Weighted clusters for the spin-1/2 J–Q model on a bond-depleted simple cubic lattice, J = (0.2, 0.5, 1, 0.3), Q = 2

Spins 1/2 sit on an infinite simple cubic lattice with 1/3 of its bonds removed. Its 3D cell has four sites (A, B1, B2, C), and B1(0,1,0) is B1 shifted by (0,1,0) cells. Each cell's eight bonds form four symmetry classes:
class 1, J₁ = 0.2: B1–B1(0,1,0), B2–B2(1,0,0) (making chains)
class 2, J₂ = 0.5: A–A(1,0,0), A–A(0,1,0) (making sheets)
class 3, J₃ = 1: A–B1, A–B2(0,0,1) (making three-site paths)
class 4, J₄ = 0.3: B1–C, B2–C (making three-site paths)
H = Σ J Sᵢ·Sⱼ − Q Σ R counts each bond once, with Q = 2 and ħ = 1. Each cell has a term R on the rings A–A(0,1,0)–B1(0,1,0)–B1 and A–A(1,0,0)–B2(1,0,1)–B2(0,0,1). On a ring 1–2–3–4, R = Π₁₂Π₃₄ + Π₁₄Π₂₃, with the singlet projector Πᵢⱼ = 1/4 − Sᵢ·Sⱼ. Bound the ground-state energy per site, e.

Bounds are rounded outwards (lower ones down, upper ones up). Gaps and percentages come from the printed numbers.

Let c₁, c₂, c₃, c₄ be the means of ⟨S·S⟩ over each class and r that of ⟨R⟩ over the rings. Then e = 0.1 c₁ + 0.25 c₂ + 0.5 c₃ + 0.15 c₄ − r. One bond has S·S = −3/4, 1/4 at total spin 0, 1, with levels −0.15, 0.05 in class 1; −0.375, 0.125 in class 2; −0.75, 0.25 in class 3; −0.225, 0.075 in class 4. R lies between 0 and 3/2. Term by term, e ≥ −(1/2) × 0.15 − (1/2) × 0.375 − (1/2) × 0.75 − (1/2) × 0.225 − (1/2) × 3 = −2.2500.

Any state bounds e from above. These repeat a unit along the given cell vectors, perhaps with commuting or disjoint gates on top, so that interval arithmetic can evaluate them on the infinite lattice.
optimized unit | repeated by | e ≤
eight unentangled spins | (1,1,0) (1,−1,0) (0,0,1) | −0.75 + 10⁻⁶
one 16-site cluster | (2,0,0) (0,2,0) (0,0,1) | −1.1025
one 16-site cluster joined by two 4-site, two 3-site and one 2-site gate | (2,0,0) (0,2,0) (0,0,1) | −1.1228

For Anderson's cluster bound, spread one cell's total couplings, 0.4 for c₁, 1 for c₂, 2 for c₃, 0.6 for c₄ and −4 for r, over the matching terms in a cluster, to make an operator W. Averaged over its symmetry copies, ⟨W⟩ = 4e in the ground state, so e ≥ λ/4 for its lowest eigenvalue λ. The weights can be tuned, and other terms added with weights that cancel over equivalent places, since neither changes that average. These are six of 44 clusters tried with tuned weights, each the best trade-off of bound and simplicity in its size range, except V, picked as a weaker contrast:
I, B1 with its four neighbours and two further sites: B1, A, C, B1(0,1,0), B1(0,−1,0), A(0,1,0), A(0,−1,0)
II, a class-3 bond with six of its eight neighbours and one further site: A, B1, B2(0,0,1), C, A(0,1,0), A(0,−1,0), B1(0,1,0), B1(0,−1,0), C(0,0,1)
III, B1 with its four neighbours and six further sites: B1, A, C, B2, B2(0,0,1), B1(0,1,0), B1(0,−1,0), A(0,1,0), A(0,−1,0), A(1,0,0), A(−1,0,0)
IV, A with its six neighbours and six further sites: A, B1, B2(0,0,1), C, C(0,0,1), A(1,0,0), A(−1,0,0), A(0,1,0), A(0,−1,0), B1(0,1,0), B1(0,−1,0), B2(1,0,1), B2(−1,0,1)
V, C with its two neighbours and ten further sites: C, B1, B2, A, A(0,0,−1), B1(0,1,0), B1(0,−1,0), B2(1,0,0), B2(−1,0,0), A(0,1,0), A(0,−1,0), A(1,0,−1), A(−1,0,−1)
VI, A with its six neighbours and eight further sites: A, B1, B2(0,0,1), C, C(0,0,1), B2, B1(0,0,1), A(1,0,0), A(−1,0,0), A(0,1,0), A(0,−1,0), B1(0,1,0), B1(0,−1,0), B2(1,0,1), B2(−1,0,1)

The table has certified lower bounds on e, with the number of free weights in brackets. The gap is from a row's best bound to the best trial state's energy, relative to 0.9978, that state's depth below the infinite-temperature energy −0.125.
cluster | sites | bonds by class | equal weights | tuned weights | added pair terms | added four-site terms | gap | seconds
I | 7 | 2+2+3+1 | −1.7643 | −1.7171 (1) | −1.7169 (2) | none free | 60% | <0.1
II | 9 | 2+2+4+2 | −1.7351 | −1.3237 (3) | −1.3116 (6) | −1.3115 (12) | 19% | 0.2
III | 11 | 2+4+4+2 | −1.7118 | −1.2636 (4) | −1.2521 (8) | −1.2329 (26) | 11% | 2
IV | 13 | 4+4+6+2 | −1.4283 | −1.2165 (1) | −1.2112 (2) | none free | 8.9% | 0.7
V | 13 | 4+4+6+2 | −1.7643 | −1.7171 (1) | −1.7168 (2) | none free | 60% | 0.7
VI | 15 | 4+4+6+4 | −1.4455 | −1.2165 (2) | −1.2112 (3) | not run | 8.9% | 13
On IV, tuned weights close 69% of the gap from −1.4283, added pair terms 1.7% and added four-site terms none. The 11 sites of III beat the 13 of V by 0.4839.

Number the sites of IV from 1 to 13. Each row's terms share its weight evenly.
for | terms | equal weight | mean in a ground state of that W | tuned weight
c₁ | 2–10, 2–11, 3–12, 3–13 | 0.4 | −0.213 | 0.4
c₂ | 1–6, 1–7, 1–8, 1–9 | 1 | −0.153 | 1
c₃ | 1–2, 1–3 | 2/3 | −0.440 | 5.1
c₃ | 6–12, 7–13, 8–10, 9–11 | 4/3 | −0.696 | −3.1
c₄ | 2–4, 3–5 | 0.6 | −0.322 | 0.6
r | 1–6–12–3, 1–8–10–2, 7–1–3–13, 9–1–2–11 | −4 | 1.015 | −4
Equal weights let c₃ be −0.696 on 6–12 but −0.440 on the equivalent 1–2. Tuning gives these two terms the weights −0.78 and 2.6, and both means become −0.442 in a mixture of the tuned W's lowest states. For total Sᶻ = 1/2, 3/2, 5/2, 7/2, 9/2, W's lowest levels are −4.8659, −4.8292, −4.7642, −4.5222, −4.0304, and no other sector goes below the least of them. With these rounded weights, interval Cholesky factorization proves W ≥ −4.8660, so e ≥ −1.2165.

That optimum still tells apart operators that the lattice makes equivalent. Added terms equalize the set below.
added terms | mean beforehand | weight
S·S on 1–10, 1–11, 1–12, 1–13 | 0.184 | −1.4
S·S on 2–8, 2–9, 3–6, 3–7 | 0.209 | 1.4
The six earlier weights are now 0.4, 1, 4.8, −2.8, 0.6, −4. With this rounding, W ≥ −4.8451, so e ≥ −1.2113, a gain of 0.0052. The table's −1.2112 comes from a separate certificate, with the weights tuned to seven decimals.

The best lower bound is the table's entry for IV with added pair terms, whose certificate isn't printed. So −1.2112 ≤ e ≤ −1.1228, which is 0.3728 to 0.4612 below the unentangled state's −0.75. Diagonalizing 20 sites with periods (2,−1,0) (1,2,0) (0,0,1) gives an uncertified −1.1158, which the upper bound rules out for the infinite lattice.
uncertified mean | optimum of cluster IV | best trial state | difference × coefficient in e
c₁ | −0.3477 | −0.2552 | 0.0093
c₂ | −0.1993 | −0.1362 | 0.0158
c₃ | −0.4357 | −0.4567 | −0.0105
c₄ | −0.2023 | −0.2233 | −0.0032
r | 0.8784 | 0.8014 | 0.0770
The last column adds up to 0.0884, which is cluster IV's gap.

Retuning cluster IV, without added terms, at other values of Q gives these bounds, beside some of its uncertified means:
Q | e ≥ | r
0.5 | −0.5673 | 0.84
1 | −0.7807 | 0.86
1.5 | −0.9978 | 0.87
2.5 | −1.4361 | 0.88
3 | −1.6563 | 0.88
4 | −2.0979 | 0.88
Used as a trial state at another Q, the original ground state has energy e + (−0.5 r)(Q − 2), which can't be below that row's bound. Since e ≤ −1.1228, Q = 4 gives r ≤ (−2.0979 + 1.1228)/(−1) ≤ 0.976 and Q = 0.5 gives r ≥ (−0.5673 + 1.1228)/0.75 ≥ 0.740.